The order of levels in a linear-plus-cubic potential in three dimensions

A particle in three dimensions has H = −∇² + V with V = r³ − 4r (ħ²/2m = 1). Let E(n, ℓ) be the level with n radial nodes and angular momentum ℓ ≥ 0. Place E(1, 0) among the nodeless levels E(0, ℓ).

Bounds are rounded outwards (lower ones down, upper ones up). Percentages come from the rounded numbers as printed.

Sector ℓ = 0. Here ∇²ψ = ψ″ + 2ψ′/r, with weight r². Let ξ = P exp(−∫W dr) have one node. States that vanish at ξ's node form a subspace of codimension one, on which Barta's argument works on each side, so E(1, 0) ≥ inf U with U = Hξ/ξ = V + div W − W² + (2WP′ − ∇²P)/P and div W = W′ + 2W/r. W is chosen to cancel the pole, and primes mean d/dr. Take P = r − 7/6 and W = 4r/3 − 44/63. Then
  2WP′ − ∇²P = 8r/3 − 88/63 − 2/r = (8/3 + 12/(7r))(r − 7/6)
  V + div W − W² = r³ − 16r²/9 − 404r/189 + 13940/3969 − 88/(63r)
  U = r³ − 16r²/9 − 404r/189 + 24524/3969 + 20/(63r)
  r(U − 7/3) = r⁴ − 16r³/9 − 404r²/189 + 15263r/3969 + 20/63 = (r − 5/3)²(r² + 671r/441 + 4/35) + 5r³/147 + 31r²/735 ≥ 0
so E(1, 0) ≥ 7/3 > 2.33.

Take φ = r² e^(−3r) and the orthogonal χ = (r − 7/6)φ. Matrix elements are taken as (g, Hh) = ∫(g′h′ + Vgh). Averaging over the normalized φ², ⟨rⁿ⁺¹⟩/⟨rⁿ⟩ = (n + 7)/6, so ⟨1/r²⟩ = 6/5, ⟨1/r⟩ = 1, ⟨r⟩ = 7/6, ⟨r²⟩ = 14/9, ⟨r³⟩ = 7/3, ⟨r⁴⟩ = 35/9 and ⟨r⁵⟩ = 385/54. Then
  (φ, Hφ) = ⟨r³ − 4r + 9 − 12/r + 4/r²⟩ = 7/3 − 14/3 + 9 − 12 + 24/5 = −8/15
  (φ, Hχ) = ⟨r⁴ − 7r³/6 − 4r² + 41r/3 − 51/2 + 20/r − 14/(3r²)⟩ = 35/9 − 49/18 − 56/9 + 287/18 − 51/2 + 20 − 28/5 = −19/90
  (χ, Hχ) = ⟨r⁵ − 7r⁴/3 − 95r³/36 + 55r²/3 − 400r/9 + 225/4 − 91/(3r) + 49/(9r²)⟩ = 385/54 − 245/27 − 665/108 + 770/27 − 1400/27 + 225/4 − 91/3 + 98/15 = 137/135
  ‖χ‖² = ⟨r² − 7r/3 + 49/36⟩ = 14/9 − 49/18 + 49/36 = 7/36
The Ritz values solve (E + 8/15)(E − 548/105) = 361/1575, so E(0, 0) ≤ 82/35 − √((302/105)² + 361/1575) < −0.57 and E(1, 0) ≤ 82/35 + √((302/105)² + 361/1575) < 5.26.

Sector ℓ = 1, where ψ = rf(r) times a harmonic and the weight is r⁴. The state f = e^(−a²r²/2) has ⟨rⁿ⁺²⟩/⟨rⁿ⟩ = (n + 5)/(2a²) and ⟨r⟩ = 8/(3√π·a), and kinetic energy 5a²/2. So ⟨H⟩ = 5a²/2 + 8/(√π·a³) − 32/(3√π·a), which has a minimum near a = 1.06, and a = 1 gives E(0, 1) ≤ 5/2 + 8/√π − 32/(3√π) = 5/2 − 8/(3√π) < 1.00.

Sector ℓ = 3, where ψ = r³f(r) times a harmonic and the weight is r⁸. Here H ≥ inf U with U = V + div W − W² and div W = W′ + 8W/r. For W = 7r/3 − 8/3 + 22/(15r),
  div W = 21 − 64/(3r) + 154/(15r²) and W² = 49r²/9 − 112r/9 + 628/45 − 352/(45r) + 484/(225r²)
  U = r³ − 49r²/9 + 76r/9 + 317/45 − 608/(45r) + 1826/(225r²)
  r²(U − 65/12) = r⁵ − 49r⁴/9 + 76r³/9 + 293r²/180 − 608r/45 + 1826/225 = (r − 2)²[r(r − 4/3)² + (11/9)(r − 14/11)² + 29/990] + (25/396)(r − 28/25)² ≥ 0
so E(0, 3) ≥ 65/12 > 5.41.

So E(0, 1) < E(1, 0) < E(0, 3), with 2.33 ≤ E(1, 0) ≤ 5.26, a width of 59% of its numerical height above E(0, 0). These bounds don't place E(0, 2). Numerically (uncertified), E(1, 0) ≈ 4.059, E(0, 0) ≈ −0.896, E(0, 1) ≈ 0.830, E(0, 2) ≈ 3.007 and E(0, 3) ≈ 5.481.